# Completing a square for each off-diagonal term: one Se–O σ bond and one unpaired electron of SeO⁻ at 2.25 Å

SeO⁻, with its nuclei 2.25 Å apart along z. We keep 3 electrons in 3 atom-centred combinations of ROHF/def2-TZVP orbitals of the doublet, and freeze the other 40. They are 1 = p(Se→O), 2 = sp(O→Se), 3 = py(O).

H = Σ h_pq E_pq + ½ Σ (pq|rs) (E_pq E_rs − δ_qr E_ps), where E_pq = a†_p↑ a_q↑ + a†_p↓ a_q↓. It is defined by these rounded integrals, in units of 10 millihartree, with h_pq = h_qp and (pq|rs) = (qp|rs) = (rs|pq). Any others are zero.
h11 = −70, h22 = −166, h33 = −152, h12 = −14
(11|11) = 45, (11|22) = 31, (11|33) = 26, (22|22) = 84, (22|33) = 71, (33|33) = 78
(12|12) = 1, (23|23) = 5
(11|12) = 1, (33|12) = −1

Proved bounds are rounded outwards, the gaps between them come from the printed numbers, and a number after “at most” is rounded up. Means, estimates and other approximate numbers below are rounded one at a time, so a list of them can miss its exact total in the last digit, and one that shows as zero may just be small. The bounds and gains that are used to compare choices come from unrounded coefficients, so a proof with rounded ones can differ from them. Choices that are combined are tuned again together, so their gains do not simply add.

The aim is to bound the lowest energy E with two up and one down electron from below, by using the Cauchy–Schwarz inequality to trade every term that moves electrons for terms that only count them.

## A trial state

H is small enough to diagonalize numerically, so we use the ground state and its energy to choose a short trial state, allowing up to nine configurations and 30 determinants in all. For an upper bound, mix these configurations, where |02↑⟩ means a†_2↑ a†_2↓ a†_3↑ acting on the vacuum, and so on:
φ1 = |↑↓↑⟩ − |↓↑↑⟩
φ2 = |02↑⟩
φ3 = |20↑⟩
The determinant |↑↓↑⟩ has the energy −70 − 166 − 152 + 31 + 26 + 71 = −260. By the Slater–Condon rules, the lower triangle of ⟨φi|H + 260|φj⟩ is
φ1: −3
φ2: −30, −3
φ3: −28, 1, 65
Take ψ = 38 φ1 + 50 φ2 + 11 φ3. Then ⟨ψ|H + 260|ψ⟩ = −140275 and ⟨ψ|ψ⟩ = 5509, so E ≤ −260 − 140275/5509 ≤ −285.46.

## The terms to pay for

Write a1 = a_1↑ and b1 = a_1↓, x1 = a1†a1 and y1 = b1†b1 for their occupations, x1′ = 1 − x1, and so on. Let D be the part of H that is diagonal in these occupations. Measured from −260, D has the values
|↓↑↑⟩ −5, |02↑⟩ −3, |↑↑↓⟩ −1, |↑↓↑⟩ 0, |↑20⟩ 3, |0↑2⟩ 5, |↑02⟩ 16, |2↑0⟩ 60, |20↑⟩ 65

The amplitude of a single hop can depend on the other occupations. Wherever the hop can act, we can rewrite it by using x + x′ = 1 and the fixed numbers of electrons: the x′ add up to 1 and the y add up to 1. We choose the form whose pieces will be cheapest, which usually means factors that are rarely 1 in ψ:
a2†a1: −14 + y1 − x3 − y3 becomes −14 y1 − 15 y2 − 16 y3
b2†b1: −14 + x1 − x3 − y3 becomes −15 x1′ − 14 x2′ − 13 x3′

The rest of H is then Σ t (X + X†), with these terms.

| term | X | t | 2t ⟨X⟩ in ψ |
| --- | --- | --- | --- |
| 1 | a1†b2†b1a2 | 1 | 0.52 |
| 2 | a2†b2†b1a1 | 1 | 0.20 |
| 3 | a2†b3†b2a3 | 5 | 0.00 |
| 4 | a3†b3†b2a2 | 5 | 0.00 |
| 5 | y1a2†a1 | −14 | −2.12 |
| 6 | y2a2†a1 | −15 | −10.35 |
| 7 | y3a2†a1 | −16 | 0.00 |
| 8 | x1′b2†b1 | −15 | −10.35 |
| 9 | x2′b2†b1 | −14 | −2.12 |
| 10 | x3′b2†b1 | −13 | 0.00 |

## Choosing how to factor each term

If X = ±A†B, and α and β are positive with αβ ≥ t², then
α A†A + β B†B + t (X + X†) = (αA ± tB)†(αA ± tB)/α + (β − t²/α) B†B ≥ 0.
So the term can be traded for −α A†A − β B†B, which is diagonal. In a state where these two have the means p and q, the best ratio is α/β = q/p, and the trade costs 2|t| √(pq). We want the factoring with the smallest pq, among those with at most two fermion operators in each factor. To estimate p and q, use ψ, adding 0.001 to the probability of every determinant, without normalizing again, so that none is free.

Term 1, a1†b2†b1a2:
(b2a1)†(b1a2): ⟨x1y2⟩ ≈ 0.264 and ⟨x2y1⟩ ≈ 0.264, which costs about 0.53
−(b1†a1)†(b2†a2): ⟨x1y1′⟩ ≈ 0.266 and ⟨x2y2′⟩ ≈ 0.266, which costs about 0.53
(a2†a1)†(b2†b1): ⟨x1x2′⟩ ≈ 0.287 and ⟨y1y2′⟩ ≈ 0.287, which costs about 0.57
(b1†b2)†(a1†a2): ⟨y1′y2⟩ ≈ 0.719 and ⟨x1′x2⟩ ≈ 0.719, which costs about 1.44
−(a2†b2)†(a1†b1): ⟨x2′y2⟩ ≈ 0.263 and ⟨x1′y1⟩ ≈ 0.263, which costs about 0.53
(a2†b1†)†(a1†b2†): ⟨x2′y1′⟩ ≈ 0.264 and ⟨x1′y2′⟩ ≈ 0.264, which costs about 0.53
Take −(a2†b2)†(a1†b1).

Term 3, a2†b3†b2a3:
(b3a2)†(b2a3): ⟨x2y3⟩ ≈ 0.002 and ⟨x3y2⟩ ≈ 0.718, which costs about 0.38
−(b2†a2)†(b3†a3): ⟨x2y2′⟩ ≈ 0.266 and ⟨x3y3′⟩ ≈ 1.004, which costs about 5.17
(a3†a2)†(b3†b2): ⟨x2x3′⟩ ≈ 0.003 and ⟨y2y3′⟩ ≈ 0.719, which costs about 0.46
(b2†b3)†(a2†a3): ⟨y2′y3⟩ ≈ 0.003 and ⟨x2′x3⟩ ≈ 0.287, which costs about 0.29
−(a3†b3)†(a2†b2): ⟨x3′y3⟩ ≈ 0.001 and ⟨x2′y2⟩ ≈ 0.263, which costs about 0.16
(a3†b2†)†(a2†b3†): ⟨x3′y2′⟩ ≈ 0.002 and ⟨x2′y3′⟩ ≈ 0.286, which costs about 0.24
Take −(a3†b3)†(a2†b2).

Term 6, y2a2†a1:
(b2a2)†(b2a1): ⟨x2y2⟩ ≈ 0.456 and ⟨x1y2⟩ ≈ 0.264, which costs about 10.41
−(a1†b2)†(a2†b2): ⟨x1′y2⟩ ≈ 0.455 and ⟨x2′y2⟩ ≈ 0.263, which costs about 10.38
(y2)†(a2†a1): ⟨y2⟩ ≈ 0.719 and ⟨x1x2′⟩ ≈ 0.287, which costs about 13.63
(a1†a2)†(y2): ⟨x1′x2⟩ ≈ 0.719 and ⟨y2⟩ ≈ 0.719, which costs about 21.57
Take −(a1†b2)†(a2†b2).

Term 7, y3a2†a1:
(b3a2)†(b3a1): ⟨x2y3⟩ ≈ 0.002 and ⟨x1y3⟩ ≈ 0.002, which costs about 0.06
−(a1†b3)†(a2†b3): ⟨x1′y3⟩ ≈ 0.001 and ⟨x2′y3⟩ ≈ 0.001, which costs about 0.03
(y3)†(a2†a1): ⟨y3⟩ ≈ 0.003 and ⟨x1x2′⟩ ≈ 0.287, which costs about 0.94
(a1†a2)†(y3): ⟨x1′x2⟩ ≈ 0.719 and ⟨y3⟩ ≈ 0.003, which costs about 1.49
Take −(a1†b3)†(a2†b3).

Term 8, x1′b2†b1:
(a1†b2)†(a1†b1): ⟨x1′y2⟩ ≈ 0.455 and ⟨x1′y1⟩ ≈ 0.263, which costs about 10.38
−(a1†b1†)†(a1†b2†): ⟨x1′y1′⟩ ≈ 0.456 and ⟨x1′y2′⟩ ≈ 0.264, which costs about 10.41
(x1′)†(b2†b1): ⟨x1′⟩ ≈ 0.719 and ⟨y1y2′⟩ ≈ 0.287, which costs about 13.63
(b1†b2)†(x1′): ⟨y1′y2⟩ ≈ 0.719 and ⟨x1′⟩ ≈ 0.719, which costs about 21.57
Take (a1†b2)†(a1†b1).

## Balancing the squares

Factor the other terms by the same rule. The bound will be the lowest value of what is left of D, so no determinant may be lowered too far. Each proof is tuned with a small margin for rounding and a slight preference for small α and β, which can lower its bound a little. With the ratios that suit ψ, |↑↑↓⟩ would be left at about −82.1. Shifting the ratios numerically, to make the lowest value as high as possible, gives these.

| term | t | X | α A†A | β B†B | slack in ψ |
| --- | --- | --- | --- | --- | --- |
| 1 | 1 | −(a2†b2)†(a1†b1) | 1.17 x2′y2 | 0.86 x1′y1 | 1.06 |
| 2 | 1 | −(a1†b2)†(a2†b1) | 0.26 x1′y2 | 3.9 x2′y1 | 0.40 |
| 3 | 5 | −(a3†b3)†(a2†b2) | 26.2 x3′y3 | 0.96 x2′y2 | 0.25 |
| 4 | 5 | −(a2†b3)†(a3†b2) | 5 x2′y3 | 5 x3′y2 | 0.00 |
| 5 | −14 | −(a1†b1)†(a2†b1) | 4.13 x1′y1 | 47.5 x2′y1 | 0.00 |
| 6 | −15 | −(a1†b2)†(a2†b2) | 11.09 x1′y2 | 20.3 x2′y2 | 0.01 |
| 7 | −16 | −(a1†b3)†(a2†b3) | 16 x1′y3 | 16 x2′y3 | 0.00 |
| 8 | −15 | (a1†b2)†(a1†b1) | 13.01 x1′y2 | 17.3 x1′y1 | 0.09 |
| 9 | −14 | (a2†b2)†(a2†b1) | 4.84 x2′y2 | 40.5 x2′y1 | 0.03 |
| 10 | −13 | (a3†b2)†(a3†b1) | 13 x3′y2 | 13 x3′y1 | 0.00 |

What is left of D is
|↓↑↑⟩ −27.29, |02↑⟩ −27.36, |↑↑↓⟩ −27.2, |↑↓↑⟩ −27.27, |↑20⟩ −15, |0↑2⟩ −11, |↑02⟩ −5, |2↑0⟩ 47, |20↑⟩ −26.9
Its lowest value gives E ≥ −260 − 27.36 = −287.36. That is at most 1.90 below the upper bound. The slacks in the table account for 1.84, and determinants that are left above the lowest for 0.05. Rounding accounts for the remaining 0.01.

## Looking for better squares

No ratios can do much better with these squares, because they can't rule out a mixture of determinants with about these probabilities, in which the terms lower the energy by as much as the squares allow:
|↓↑↑⟩ 0.315, |02↑⟩ 0.421, |↑↑↓⟩ 0.0083, |↑↓↑⟩ 0.229, |20↑⟩ 0.027
These are rounded, and any under 0.000001 are left out, so they may not add up to exactly 1.

A new square can help only if it rules that mixture out.
- Another factoring can help only if its pq is smaller for the mixture.
- Putting 1 = a†a + aa† between A† and B, for any spin orbital, gives factors with one more fermion operator, which lower fewer determinants.
- A square of two products lets its term lower the energy, whatever its sign in ψ. If the term doesn't really lower the energy, add a third product that cancels the other two on ψ. Its cross terms change other terms' coefficients.

For each term, we scan all the other factorings, and all the ways to insert 1 just once in its present factoring, to find which cost least for the mixture. We also scan the terms' factors for a third product that cancels well. The candidates are the most promising few of each kind, judged by their costs and by the terms' signs in ψ.

With the best unrounded ratios, the squares so far give about −287.29. Here are the candidates that the scan picks, with costs from the unrounded probabilities, and each with the rise from that when all the ratios are balanced again (computed, not proved).
1. Factor some of term 1 as (b2a1)†(b1a2). Its cost for the mixture goes from 0.54 to 0.54. Rise: 0.00.
2. Factor some of term 2 as (b2a2)†(b1a1). Its cost for the mixture goes from 0.21 to 0.21. Rise: 0.00.
3. Square a1†b1 + a2†b1 − 0.54 a1†b2 for term 5. That term's full cost for the mixture is 2.59, and it contributes −2.12 in ψ. Rise: 0.40.
4. Square a1†b2 + a2†b2 − 0.32 a1†b1 for term 6. That term's full cost for the mixture is 9.31, and it contributes −10.35 in ψ. Rise: 1.05.
5. Square a1†b2 − a1†b1 + 1.1 a2†b1 for term 8. That term's full cost for the mixture is 10.92, and it contributes −10.35 in ψ. Rise: 0.00.
We add them in turn, largest rise first, and keep up to four that each gain more than 0.03 plus 6% of the gap to the upper bound, both alone and on top of those already kept. If together they close less than 15% of that gap, we keep none.
Take candidates 3 and 4, for a bound of about −285.83.

We scan again, and try five candidates, but none raises the bound by as much as 0.01 (computed, not proved).

## The improved proof

With |A|² = A†A, subtract
3.1|a1†b2 + a2†b2 − 0.32 a1†b1|², which takes 3.1 x1′y2 + 3.1 x2′y2 + 0.31744 x1′y1 from D
1.9|a1†b1 + a2†b1 − 0.54 a1†b2|², which takes 1.9 x1′y1 + 1.9 x2′y1 + 0.55404 x1′y2 from D
That leaves t = 0.008 for term 1, t = −0.026 for term 2, t = −12.1 for term 5, t = −11.9 for term 6 and t = −12.982 for term 8.

| term | t | X | α A†A | β B†B | slack in ψ |
| --- | --- | --- | --- | --- | --- |
| 1 | 0.008 | −(a2†b2)†(a1†b1) | 0.008 x2′y2 | 0.01 x1′y1 | 0.01 |
| 2 | −0.026 | −(a1†b2)†(a2†b1) | 0.01 x1′y2 | 0.11 x2′y1 | 0.00 |
| 3 | 5 | −(a3†b3)†(a2†b2) | 24.8 x3′y3 | 1.01 x2′y2 | 0.26 |
| 4 | 5 | −(a2†b3)†(a3†b2) | 5 x2′y3 | 5 x3′y2 | 0.00 |
| 5 | −12.1 | −(a1†b1)†(a2†b1) | 3.23 x1′y1 | 45.4 x2′y1 | 0.01 |
| 6 | −11.9 | −(a1†b2)†(a2†b2) | 8.29 x1′y2 | 17.1 x2′y2 | 0.04 |
| 7 | −16 | −(a1†b3)†(a2†b3) | 16 x1′y3 | 16 x2′y3 | 0.00 |
| 8 | −12.982 | (a1†b2)†(a1†b1) | 10.95 x1′y2 | 15.4 x1′y1 | 0.05 |
| 9 | −14 | (a2†b2)†(a2†b1) | 4.55 x2′y2 | 43.1 x2′y1 | 0.01 |
| 10 | −13 | (a3†b2)†(a3†b1) | 13 x3′y2 | 13 x3′y1 | 0.00 |

What is left of D is
|↓↑↑⟩ −25.85744, |02↑⟩ −25.90404, |↑↑↓⟩ −25.8, |↑↓↑⟩ −25.768, |↑20⟩ −15, |0↑2⟩ −11, |↑02⟩ −5, |2↑0⟩ 47, |20↑⟩ −25.51
Its lowest value gives E ≥ −260 − 25.90404 = −285.90404. That is at most 0.45 below the upper bound. The slacks in the table account for 0.38, the squares of three products for 0.00, and determinants that are left above the lowest for 0.06. Rounding accounts for the remaining 0.01.

## Result

So, rounding outwards, −285.91 ≤ E ≤ −285.46 is proved for this Hamiltonian. The window is 0.45 wide (about 4.5 millihartree), against the 20.46 by which the upper bound lies below the lowest determinant. Diagonalizing in floating point gives E ≈ −285.82, which isn't part of the proof.

# The same method for 4 electrons in 4 orbitals of the triplet [C]=NN with its C–N2 bond stretched to 2.30 Å

The triplet CH₂N₂ (SMILES [C]=NN, with its heavy atoms numbered from the left), with its C–N2 bond stretched from 1.25 to 2.30 Å. We keep 4 electrons in 4 localized ROHF/def2-SVP orbitals of the triplet, and freeze the other 18. Filled in the mean field: 1 = sp(N2). Half filled: 2 = p(N2), 3 = p(C). Empty: 4 = p′(C). Only the repulsion integrals that round to at least 20 millihartree in size are kept, and the mean field of the others is included in h.

H = Σ h_pq E_pq + ½ Σ (pq|rs) (E_pq E_rs − δ_qr E_ps), where E_pq = a†_p↑ a_q↑ + a†_p↓ a_q↓. It is defined by these rounded integrals, in units of 10 millihartree, with h_pq = h_qp and (pq|rs) = (qp|rs) = (rs|pq). Any others are zero.
h11 = −229, h22 = −185, h33 = −110, h44 = −110, h12 = 2, h13 = −1, h14 = 2, h23 = −1, h24 = 4
(11|11) = 76, (11|22) = 62, (11|33) = 22, (11|44) = 22, (22|22) = 65, (22|33) = 22, (22|44) = 23, (33|33) = 59, (33|44) = 54, (44|44) = 61
(12|12) = 10, (34|34) = 3
(11|13) = 2, (11|14) = −2, (11|24) = −3, (22|12) = −2, (22|24) = −3, (33|24) = 2, (44|24) = 2

The aim is to bound the lowest energy E with two up and two down electrons from below, by using the Cauchy–Schwarz inequality to trade every term that moves electrons for terms that only count them.

## A trial state

H is small enough to diagonalize numerically, so we use the ground state and its energy to choose a short trial state, allowing up to nine configurations and 30 determinants in all. For an upper bound, mix these configurations, where |2↑0↓⟩ means a†_1↑ a†_1↓ a†_2↑ a†_4↓ acting on the vacuum, and so on:
φ1 = |2↑0↓⟩ − |2↓0↑⟩
φ2 = |2200⟩
φ3 = |2↑↓0⟩ − |2↓↑0⟩
φ4 = |↑↑↓↓⟩ − |↑↓↓↑⟩ − |↓↑↑↓⟩ + |↓↓↑↑⟩
The determinant |2↑0↓⟩ has the energy −2·229 − 185 − 110 + 76 + 2·62 + 2·22 + 23 − 10 = −496. By the Slater–Condon rules, the lower triangle of ⟨φi|H + 496|φj⟩ is
φ1: 0
φ2: −10, 37
φ3: 0, −2, −2
φ4: −4, 0, 0, 242
Take ψ = 50 φ1 + 15 φ2 + 30 φ3 + φ4. Then ⟨ψ|H + 496|ψ⟩ = −10433 and ⟨ψ|ψ⟩ = 7029, so E ≤ −496 − 10433/7029 ≤ −497.48.

## The terms to pay for

The ground state can be taken even or odd under reversing all spins. Then a term and its mirror image have the same mean, so we add their coefficients, and we average over each determinant and its mirror image. Measured from −496, D has the values
|2↑↓0⟩ −1, |2↑0↓⟩ 0, |↑2↓0⟩ 32, |↑20↓⟩ 34, |20↑↓⟩ 36, |2200⟩ 37, |2020⟩ 41, |2002⟩ 43, |↑↑↓↓⟩ 54, |↑↓↓↑⟩ 67, |↑↓↑↓⟩ 67, |↑↓20⟩ 71, |↑↓02⟩ 75, |02↑↓⟩ 115, |0220⟩ 118, |0202⟩ 124, |↑02↓⟩ 167, |↑0↓2⟩ 169, |0↑2↓⟩ 212, |0↑↓2⟩ 215, |0022⟩ 386

The amplitude of a single hop can depend on the other occupations. Wherever the hop can act, we can rewrite it by using x + x′ = 1 and the fixed numbers of electrons: the x add up to 2 and the y add up to 2. We choose the form whose pieces will be cheapest, which usually means factors that are rarely 1 in ψ:
a2†a1: 4 − 4 y2 becomes 4 y2′
a3†a1: −2 + 4 y1 becomes −2 y1′ + 2 y1
a3†a2: −2 becomes −2 y2′ − 2 y2
a4†a1: 4 − 4 y1 becomes 4 y1′
a4†a2: 8 − 6 x1 − 6 y1 − 6 y2 + 4 x3 + 4 y3 + 4 y4 becomes 10 x1′ + 10 y1′ − 10 y2

The rest of H is then Σ t (X + X†), with these terms.

| term | X | t | 2t ⟨X⟩ in ψ |
| --- | --- | --- | --- |
| 1 | a1†b2†b1a2 | 10 | 0.00 |
| 2 | a2†b2†b1a1 | 10 | 0.00 |
| 3 | a3†b4†b3a4 | 3 | 0.00 |
| 4 | a4†b4†b3a3 | 3 | 0.00 |
| 5 | y2′a2†a1 | 4 | 0.00 |
| 6 | y1a3†a1 | 2 | −0.06 |
| 7 | y1′a3†a1 | −2 | 0.00 |
| 8 | y2a3†a2 | −2 | −0.26 |
| 9 | y2′a3†a2 | −2 | 0.00 |
| 10 | y1′a4†a1 | 4 | 0.00 |
| 11 | x1′a4†a2 | 10 | 0.00 |
| 12 | y1′a4†a2 | 10 | 0.00 |
| 13 | y2a4†a2 | −10 | −2.13 |

## Choosing how to factor each term

Term 1, a1†b2†b1a2:
(b2a1)†(b1a2): ⟨x1y2⟩ ≈ 0.525 and ⟨x2y1⟩ ≈ 0.525, which costs about 10.50
−(b1†a1)†(b2†a2): ⟨x1y1′⟩ ≈ 0.0093 and ⟨x2y2′⟩ ≈ 0.4930, which costs about 1.35
(a2†a1)†(b2†b1): ⟨x1x2′⟩ ≈ 0.496 and ⟨y1y2′⟩ ≈ 0.496, which costs about 9.92
(b1†b2)†(a1†a2): ⟨y1′y2⟩ ≈ 0.012 and ⟨x1′x2⟩ ≈ 0.012, which costs about 0.24
−(a2†b2)†(a1†b1): ⟨x2′y2⟩ ≈ 0.4930 and ⟨x1′y1⟩ ≈ 0.0093, which costs about 1.35
(a2†b1†)†(a1†b2†): ⟨x2′y1′⟩ ≈ 0.009 and ⟨x1′y2′⟩ ≈ 0.009, which costs about 0.18
Take (a2†b1†)†(a1†b2†).

Term 5, y2′a2†a1:
(b2†a2)†(b2†a1): ⟨x2y2′⟩ ≈ 0.493 and ⟨x1y2′⟩ ≈ 0.493, which costs about 3.94
−(a1†b2†)†(a2†b2†): ⟨x1′y2′⟩ ≈ 0.009 and ⟨x2′y2′⟩ ≈ 0.009, which costs about 0.07
(y2′)†(a2†a1): ⟨y2′⟩ ≈ 0.502 and ⟨x1x2′⟩ ≈ 0.496, which costs about 3.99
(a1†a2)†(y2′): ⟨x1′x2⟩ ≈ 0.012 and ⟨y2′⟩ ≈ 0.502, which costs about 0.62
Take −(a1†b2†)†(a2†b2†).

Term 12, y1′a4†a2:
(b1†a4)†(b1†a2): ⟨x4y1′⟩ ≈ 0.009 and ⟨x2y1′⟩ ≈ 0.009, which costs about 0.18
−(a2†b1†)†(a4†b1†): ⟨x2′y1′⟩ ≈ 0.009 and ⟨x4′y1′⟩ ≈ 0.009, which costs about 0.18
(y1′)†(a4†a2): ⟨y1′⟩ ≈ 0.0183 and ⟨x2x4′⟩ ≈ 0.5280, which costs about 1.97
(a2†a4)†(y1′): ⟨x2′x4⟩ ≈ 0.3680 and ⟨y1′⟩ ≈ 0.0183, which costs about 1.64
Take (b1†a4)†(b1†a2).

Term 13, y2a4†a2:
(b2a4)†(b2a2): ⟨x4y2⟩ ≈ 0.365 and ⟨x2y2⟩ ≈ 0.041, which costs about 2.45
−(a2†b2)†(a4†b2): ⟨x2′y2⟩ ≈ 0.493 and ⟨x4′y2⟩ ≈ 0.169, which costs about 5.77
(y2)†(a4†a2): ⟨y2⟩ ≈ 0.534 and ⟨x2x4′⟩ ≈ 0.528, which costs about 10.62
(a2†a4)†(y2): ⟨x2′x4⟩ ≈ 0.368 and ⟨y2⟩ ≈ 0.534, which costs about 8.87
Take (b2a4)†(b2a2).

## Balancing the squares

Factor the other terms by the same rule. With the ratios that suit ψ, |↑2↓0⟩ would be left at about −24.7. Shifting the ratios numerically, to make the lowest value as high as possible, gives these.

| term | t | X | α A†A | β B†B | slack in ψ |
| --- | --- | --- | --- | --- | --- |
| 1 | 10 | (a2†b1†)†(a1†b2†) | 10 x2′y1′ | 10 x1′y2′ | 0.00 |
| 2 | 10 | (a1†b1†)†(a2†b2†) | 14.3 x1′y1′ | 7 x2′y2′ | 0.00 |
| 3 | 3 | (b4a3)†(b3a4) | 3 x3y4 | 3 x4y3 | 0.00 |
| 4 | 3 | (b4a4)†(b3a3) | 1.1 x4y4 | 8.25 x3y3 | 0.00 |
| 5 | 4 | −(a1†b2†)†(a2†b2†) | 19.9 x1′y2′ | 0.81 x2′y2′ | 0.00 |
| 6 | 2 | −(a1†b1)†(a3†b1) | 9.9 x1′y1 | 0.41 x3′y1 | 0.30 |
| 7 | −2 | (b1†a3)†(b1†a1) | 34 x3y1′ | 0.12 x1y1′ | 0.00 |
| 8 | −2 | (b2a3)†(b2a2) | 2.45 x3y2 | 1.64 x2y2 | 0.11 |
| 9 | −2 | −(a2†b2†)†(a3†b2†) | 27 x2′y2′ | 0.15 x3′y2′ | 0.07 |
| 10 | 4 | −(a1†b1†)†(a4†b1†) | 22 x1′y1′ | 0.73 x4′y1′ | 0.00 |
| 11 | 10 | −(a1†a2†)†(a1†a4†) | 93.4 x1′x2′ | 1.08 x1′x4′ | 0.01 |
| 12 | 10 | (b1†a4)†(b1†a2) | 56.4 x4y1′ | 1.78 x2y1′ | 0.01 |
| 13 | −10 | (b2a4)†(b2a2) | 4.05 x4y2 | 24.7 x2y2 | 0.10 |

What is left of D is
|2↑↓0⟩ −2.505, |2↑0↓⟩ −2.51, |↑2↓0⟩ −2.37, |↑20↓⟩ −0.835, |20↑↓⟩ −2.09, |2200⟩ 10.25, |2020⟩ −2.06, |2002⟩ 6.53, |↑↑↓↓⟩ −2.29, |↑↓↓↑⟩ 8.275, |↑↓↑↓⟩ 20.17, |↑↓20⟩ 18.66, |↑↓02⟩ 18.435, |02↑↓⟩ −1.775, |0220⟩ 7.07, |0202⟩ −1.97, |↑02↓⟩ 31.915, |↑0↓2⟩ 30.155, |0↑2↓⟩ 30.555, |0↑↓2⟩ 30.335, |0022⟩ 75.84
Its lowest value gives E ≥ −496 − 2.51 = −498.51. That is at most 1.03 below the upper bound. The slacks in the table account for 0.60, and determinants that are left above the lowest for 0.41. Rounding accounts for the remaining 0.02.

## Looking for better squares

No ratios can do much better with these squares, because they can't rule out a mixture of determinants with about these probabilities, each including its mirror image, in which the terms lower the energy by as much as the squares allow:
|2↑↓0⟩ 0.026, |2↑0↓⟩ 0.898, |↑2↓0⟩ 0.072, |20↑↓⟩ 0.0023, |2020⟩ 0.00013, |↑↑↓↓⟩ 0.00082, |↑↓↓↑⟩ 0.000048, |02↑↓⟩ 0.00023, |0202⟩ 0.0010
These are rounded, and any under 0.000001 are left out, so they may not add up to exactly 1.

With the best unrounded ratios, the squares so far give about −498.49. Here are the candidates that the scan picks, with costs from the unrounded probabilities, and each with the rise from that when all the ratios are balanced again (computed, not proved).
1. Insert y2 + y2′ in term 6, for −(a1†b2b1)†(a3†b2b1) − (a1†b2†b1)†(a3†b2†b1). Its cost for the mixture goes from 0.73 to 0.52. Rise: 0.17.
2. Insert x2 + x2′ in term 8, for −(a2†b2a3)†(x2b2). Its cost for the mixture goes from 0.24 to 0.13. Rise: 0.08.
3. Factor some of term 9 as (b2†a3)†(b2†a2). Its cost for the mixture goes from 0.13 to 0.10. Rise: 0.01.
4. Factor some of term 12 as −(a2†b1†)†(a4†b1†). Its cost for the mixture goes from 0.13 to 0.02. Rise: 0.04.
5. Insert y3 + y3′ in term 13, for (b3b2a4)†(b3b2a2) + (b3†b2a4)†(b3†b2a2). Its cost for the mixture goes from 3.63 to 2.63. Rise: 0.11.
Take candidates 1 and 5, for a bound of about −498.22.

What can't be ruled out now is a mixture of determinants with about these probabilities, each including its mirror image, in which the terms lower the energy by as much as the squares allow:
|2↑↓0⟩ 0.100, |2↑0↓⟩ 0.835, |↑20↓⟩ 0.061, |20↑↓⟩ 0.0024, |2020⟩ 0.000068, |↑↑↓↓⟩ 0.000019, |↑↓↓↑⟩ 0.0014, |02↑↓⟩ 0.00030, |0202⟩ 0.00050
These are rounded, and any under 0.000001 are left out, so they may not add up to exactly 1.

With the best unrounded ratios, the squares so far give about −498.22. Here are the candidates that the scan picks, with costs from the unrounded probabilities, and each with the rise from that when all the ratios are balanced again (computed, not proved).
1. Factor some of term 6 as (a1†a3)†(y1). Its cost for the mixture goes from 0.54 to 0.12. Rise: 0.28.
2. Insert x4 + x4′ in term 8, for (b2a4a3)†(b2a4a2) + (a4†b2a3)†(a4†b2a2). Its cost for the mixture goes from 0.22 to 0.16. Rise: 0.05.
3. Insert x3 + x3′ in term 9, for −(a2†b2†a3)†(x3′b2†). Its cost for the mixture goes from 0.14 to 0.10. Rise: 0.01.
4. Factor some of term 12 as −(a2†b1†)†(a4†b1†). Its cost for the mixture goes from 0.13 to 0.09. Rise: 0.01.
5. Insert y4 + y4′ in term 12, for (b1†b4a4)†(b1†b4a2) + (b1†b4†a4)†(b1†b4†a2). Its cost for the mixture goes from 0.13 to 0.09. Rise: 0.01.
Take candidate 1, for a bound of about −497.94.

We allow only two rounds, so we stop here.

## The improved proof

| term | t | X | α A†A | β B†B | slack in ψ |
| --- | --- | --- | --- | --- | --- |
| 1 | 10 | (a2†b1†)†(a1†b2†) | 10 x2′y1′ | 10 x1′y2′ | 0.00 |
| 2 | 10 | (a1†b1†)†(a2†b2†) | 15.1 x1′y1′ | 6.63 x2′y2′ | 0.00 |
| 3 | 3 | (b4a3)†(b3a4) | 3 x3y4 | 3 x4y3 | 0.00 |
| 4 | 3 | (b4a4)†(b3a3) | 2.95 x4y4 | 3.06 x3y3 | 0.00 |
| 5 | 4 | −(a1†b2†)†(a2†b2†) | 9.58 x1′y2′ | 1.68 x2′y2′ | 0.00 |
| 6 | 2 | (a1†a3)†(y1) | 22 x1′x3 | 0.19 y1 | 0.14 |
| 7 | −2 | (b1†a3)†(b1†a1) | 12 x3y1′ | 0.34 x1y1′ | 0.00 |
| 8 | −2 | (b2a3)†(b2a2) | 1.39 x3y2 | 2.89 x2y2 | 0.01 |
| 9 | −2 | −(a2†b2†)†(a3†b2†) | 26 x2′y2′ | 0.16 x3′y2′ | 0.08 |
| 10 | 4 | −(a1†b1†)†(a4†b1†) | 18.7 x1′y1′ | 0.86 x4′y1′ | 0.00 |
| 11 | 10 | −(a1†a2†)†(a1†a4†) | 80.7 x1′x2′ | 1.24 x1′x4′ | 0.01 |
| 12 | 10 | (b1†a4)†(b1†a2) | 50.9 x4y1′ | 1.97 x2y1′ | 0.01 |
| 13 | −10 | (b3b2a4)†(b3b2a2) | 26.6 x4y2y3 | 3.76 x2y2y3 | 0.00 |
| 13 | −10 | (b3†b2a4)†(b3†b2a2) | 3.38 x4y2y3′ | 29.6 x2y2y3′ | 0.02 |

What is left of D is
|2↑↓0⟩ −1.965, |2↑0↓⟩ −1.96, |↑2↓0⟩ −1.565, |↑20↓⟩ −1.86, |20↑↓⟩ −1.58, |2200⟩ 4.32, |2020⟩ 3.44, |2002⟩ 5.39, |↑↑↓↓⟩ −1.495, |↑↓↓↑⟩ −1.425, |↑↓↑↓⟩ 41.74, |↑↓20⟩ 34.14, |↑↓02⟩ 29.775, |02↑↓⟩ −0.835, |0220⟩ 35.03, |0202⟩ −1.49, |↑02↓⟩ 53.795, |↑0↓2⟩ 36.805, |0↑2↓⟩ 41.52, |0↑↓2⟩ 48.76, |0022⟩ 110.7
Its lowest value gives E ≥ −496 − 1.965 = −497.965. That is at most 0.49 below the upper bound. The slacks in the table account for 0.27, and determinants that are left above the lowest for 0.21. Rounding accounts for the remaining 0.01.

## Result

So, rounding outwards, −497.97 ≤ E ≤ −497.48 is proved for this Hamiltonian. The window is 0.49 wide (about 4.9 millihartree), against the 0.48 by which the upper bound lies below the lowest determinant. Diagonalizing in floating point gives E ≈ −497.52, which isn't part of the proof.